Casimir bounds for a Heisenberg magnet on two squares that share a corner

Site i has spin sᵢ and spin vector Sᵢ (ħ = 1). Enclose the lowest eigenvalue E₀ of
  (a) H = S₁·S₂ + S₁·S₃ + S₂·S₄ + S₃·S₄ + S₄·S₅ + S₄·S₆ + S₅·S₇ + S₆·S₇, with all spins 3/2
  (b) H = S₁·S₂ + S₁·S₃ + S₂·S₄ + S₃·S₄ + S₄·S₅ + S₄·S₆ + S₅·S₇ + S₆·S₇, with all spins 1/2
  (c) H = 3S₁·S₂ + 3S₁·S₃ + 5S₂·S₄ + 5S₃·S₄ + 5S₄·S₅ + 5S₄·S₆ + 3S₅·S₇ + 3S₆·S₇, with spin 1 on sites 1 and 7; 1/2 on sites 2, 3, 4, 5 and 6

Bounds are rounded outwards (lower ones down, upper ones up). Percentages come from the rounded numbers as printed.

(a) Giving each term its own lowest eigenvalue, E₀ ≥ −30. Larger blocks can do better, and the addition of angular momenta solves some of them.

If the spins of two groups of sites add up to p ≥ q, the scalar product of their spin vectors is at least −q(p + 1). Allowing stars (a site with some of its neighbours), write H as the sum of the left sides in
  S₁·(S₂ + S₃) ≥ −(3/2)·4 = −6
  S₄·(S₂ + S₃ + S₅ + S₆) ≥ −(3/2)·7 = −21/2
  S₇·(S₅ + S₆) ≥ −6
So E₀ ≥ −45/2 = −22.5. Allowing bipartite blocks (two groups with every bond between them) gains nothing.

For an upper bound, take the state with
  S₂ + S₃ + S₅ + S₆ (spin 6) and S₁ + S₄ (spin 3) coupled to spin 3 down, with scalar product −21 and ⟨S₁ᶻ⟩ = ⟨S₄ᶻ⟩ = 9/8, ⟨S₂ᶻ⟩ = ⟨S₃ᶻ⟩ = ⟨S₅ᶻ⟩ = ⟨S₆ᶻ⟩ = −21/16
  S₇ᶻ = 3/2
In a group of sites at its largest spin p, Sᵢ acts as sᵢ/p times the group's spin, and an inner bond gives sᵢsⱼ. The moments follow from a rule: if spins p and q are coupled to total spin S with Sᶻ = S, the first has the mean z component [S(S+1) + p(p+1) − q(q+1)]/(2S + 2). A bond between separate factors of the state gives ⟨Sᵢᶻ⟩⟨Sⱼᶻ⟩. This gives ⟨H⟩ = −21/8 − 21/8 − 21/8 − 21/8 − 21/8 − 21/8 + (−21/16)·(3/2) + (−21/16)·(3/2) = −315/16 = −19.6875.

Hence −22.5 ≤ E₀ ≤ −19.6875, a gap of 14% of the trial energy's depth below the spectrum's mean (at 0). Numerically (uncertified) E₀ ≈ −21.9856, so the upper bound has 82% of the slack.

(b) Term by term, E₀ ≥ −6.

Allowing stars, write H as the sum of the left sides in
  S₁·(S₂ + S₃) ≥ −(1/2)·2 = −1
  S₄·(S₂ + S₃ + S₅ + S₆) ≥ −(1/2)·3 = −3/2
  S₇·(S₅ + S₆) ≥ −1
So E₀ ≥ −7/2 = −3.5. Allowing bipartite blocks gains nothing.

For an upper bound, take −3a − 3b + 4c + 2d, where a = (1,2)(3,4)(5,7), b = (1,3)(2,4)(5,7), c = (1,2)(4,5)(6,7), d = (1,2)(3,7)(5,6) are products of singlets (↑↓ − ↓↑)/√2, with the free spin up. Between two of them, Sᵢ·Sⱼ is −3/4 or 3/4 times the overlap if their bonds link i to j in an odd or even number of steps, and otherwise 0. So
  ⟨a|H|a⟩ = (3/4)(−1 − 1 − 1) = −9/4
  ⟨a|b⟩ = 1/2, ⟨a|H|b⟩ = (3/8)(−1 − 1 − 1 − 1 − 1) = −15/8
  ⟨a|c⟩ = −1/4, ⟨a|H|c⟩ = (−3/16)(−1 − 1 − 1 − 1 − 1 − 1) = 9/8
  ⟨a|d⟩ = 1/4, ⟨a|H|d⟩ = (3/16)(−1 − 1 − 1 + 1 − 1 + 1) = −3/8
  ⟨b|H|b⟩ = (3/4)(−1 − 1 − 1) = −9/4
  ⟨b|c⟩ = −1/8, ⟨b|H|c⟩ = (−3/32)(−1 − 1 − 1 − 1 − 1 − 1 − 1 − 1) = 3/4
  ⟨b|d⟩ = 1/8, ⟨b|H|d⟩ = (3/32)(−1 − 1 − 1 − 1 − 1 + 1 − 1 + 1) = −3/8
  ⟨c|H|c⟩ = (3/4)(−1 − 1 − 1) = −9/4
  ⟨c|d⟩ = −1/4, ⟨c|H|d⟩ = (−3/16)(−1 + 1 − 1 + 1 + 1 − 1) = 0
  ⟨d|H|d⟩ = (3/4)(−1) = −3/4
and ⟨H⟩ = [9·(−9/4) + 18·(−15/8) − 24·(9/8) − 12·(−3/8) + 9·(−9/4) − 24·(3/4) − 12·(−3/8) + 16·(−9/4) + 4·(−3/4)]/[9 + 18·(1/2) − 24·(−1/4) − 12·(1/4) + 9 − 24·(−1/8) − 12·(1/8) + 16 + 16·(−1/4) + 4] = −597/190 ≤ −3.1421.

Hence −3.5 ≤ E₀ ≤ −3.1421, a gap of 11% of the trial energy's depth below the spectrum's mean (at 0). Numerically E₀ ≈ −3.3815, so the upper bound has 67% of the slack.

(c) Term by term, E₀ ≥ −27.

Allowing stars, write H as the sum of the left sides in
  3S₂·(S₁ + S₄) ≥ −3·(1/2)·(5/2) = −15/4
  3S₃·(S₁ + S₄) ≥ −15/4
  2S₄·(S₂ + S₃ + S₅ + S₆) ≥ −2·(1/2)·3 = −3
  3S₅·(S₄ + S₇) ≥ −15/4
  3S₆·(S₄ + S₇) ≥ −15/4
The shared terms add up: 3 + 2 = 5 for S₂·S₄, S₃·S₄; 2 + 3 = 5 for S₄·S₅, S₄·S₆. So E₀ ≥ −18. Allowing bipartite blocks gains nothing.

For an upper bound, take the state with
  S₁ and S₂ + S₃ (spin 1) coupled to spin 0, with scalar product −2
  S₄ + S₇ (spin 3/2) and S₅ + S₆ (spin 1) coupled to spin 1/2 up, with scalar product −5/2 and ⟨S₄ᶻ⟩ = 5/18, ⟨S₅ᶻ⟩ = ⟨S₆ᶻ⟩ = −1/6, ⟨S₇ᶻ⟩ = 5/9
This gives ⟨H⟩ = 3·(−1) + 3·(−1) + 5·(−5/12) + 5·(−5/12) + 3·(−5/6) + 3·(−5/6) = −91/6 ≤ −15.1666.

Hence −18 ≤ E₀ ≤ −15.1666, a gap of 19% of the trial energy's depth below the spectrum's mean (at 0). Numerically E₀ ≈ −17.1518, so the upper bound has 70% of the slack.